Two electrons in a double well, in one dimension

Two electrons (ħ = m = 1) move in the continuum on the whole line, in the potential v(x) = −3/cosh²((x + 1.25)/0.75) − 3/cosh²((x − 1.25)/0.75). They have the softened Coulomb repulsion w(r) = 1/√(r² + 0.25). E is the lowest singlet, and E′ the lowest triplet.

Bounds, including those on v, orbital energies and Onsager's cost, are rounded outwards (lower ones down, upper ones up). Tabulated gaps come from the printed numbers.

Cutting the line at ±6 with Neumann conditions can only lower E, and v ≥ −0.001 outside. With one or two electrons out there, their repulsion dropped and the rest bounded as below, the energy is at least −1.885 − 0.001 = −1.886 or −2 × 0.001 = −0.002. So a lower bound for |x| < 6 holds on the whole line, up to −1.886.

Inside the cuts, orbitals 1 to 5 have energies of at least −1.885, −1.692, −0.283, 0.006, 0.099. Dropping w gives E ≥ −2 × 1.885 = −3.770.

Onsager: w is positive definite, so the two electrons with countercharges 0.8 and 0.8 at −1.25 and 1.25 have energy ≥ 0, self-terms included. In place of their repulsion, v gains 0.8w(|x + 1.25|) + 0.8w(|x − 1.25|), at a cost of ½(2 + 0.8² + 0.8²)w(0) + 0.64w(2.5) ≤ 3.532. The new levels inside the cuts give E ≥ −2 × 0.343 − 3.532 = −4.218, worse than dropping w.

A preliminary trial state gives E ≤ −3.17. Bazley's inequality w ≥ P[P(w + c)⁻¹P]⁻¹P − c holds for any projection P and shift c > 0. If P keeps the orbital products with energy under the cutoff −3.17 + c, all others stay at or above −3.17, and a finite matrix gives the bound. For the orbitals (1,1) alone, ⟨w⟩ ≈ 0.927 would become 1/0.5616 − 1 ≈ 0.781 at c = 1. The cutoff −2.17 keeps (1,1), (1,2) and (2,2), where 1/(w + 1) ≈ [[0.562, 0, −0.131], [0, 0.439, 0], [−0.131, 0, 0.574]]. From unrounded entries and orbital energies, H becomes [[−2.8881, 0, 0.4304], [0, −2.3011, 0], [0.4304, 0, −2.5426]], which gives −3.180. The best trial state's main configurations in the first eight orbitals have these uncertified weights.
orbitals | energy | in that matrix's lowest state | in the best trial state (hard-wall orbitals)
(1,1) | −2 × 1.885 = −3.770 | 0.6862 | 0.6751
(2,2) | −2 × 1.692 = −3.384 | 0.3138 | 0.3155
(1,3) | −1.885 − 0.283 = −2.168 | left out | 0.0088
(1,5) | −1.885 + 0.099 = −1.786 | left out | 0.0002
all others | – | under 0.0005 | 0.0004

Rayleigh–Ritz with walls at ±6 gives upper bounds, and gaps are relative to w's effect, 0.593.
c | cutoff | Neumann states | lower | upper | gap | time
1 | −2.17 | 3 | −3.180 | −3.158 | 3.7% | 20 ms
3 | −0.17 | 19 | −3.17757 | −3.17698 | 0.099% | 30 ms
10 | 6.83 | 108 | −3.177408 | −3.177378 | 0.0051% | 40 ms
30 | 26.83 | 351 | −3.1774009 | −3.1773970 | 0.00066% | 0.13 s
So −3.1774009 ≤ E ≤ −3.1773970. Even without w, the enclosures of the orbital energies would leave a gap of 1.1×10⁻⁶. The trial state has ⟨w⟩ ≈ 0.455 and largest natural occupations 1.368, 0.631, 0.001, under 0.001, with 1.00 and 1.00 electrons nearest to x = −1.25 and 1.25.

The same method encloses the other state.
state | bound without w (inside the cuts) | main orbitals and weight | lower | upper | minus E
lowest triplet | −3.577 | (1,2), 99% | −3.148908 | −3.148888 | [0.0284890, 0.0285129]

Other repulsions give:
w | E | E′ − E
0.1/√(r² + 0.25) | [−3.68261, −3.68260] | [0.14994, 0.14997]
0.25/√(r² + 0.25) | [−3.57192, −3.57191] | [0.10463, 0.10465]
0.5/√(r² + 0.25) | [−3.42212, −3.42211] | [0.06245, 0.06247]
1.5/√(r² + 0.25) | [−2.95888, −2.95887] | [0.01542, 0.01544]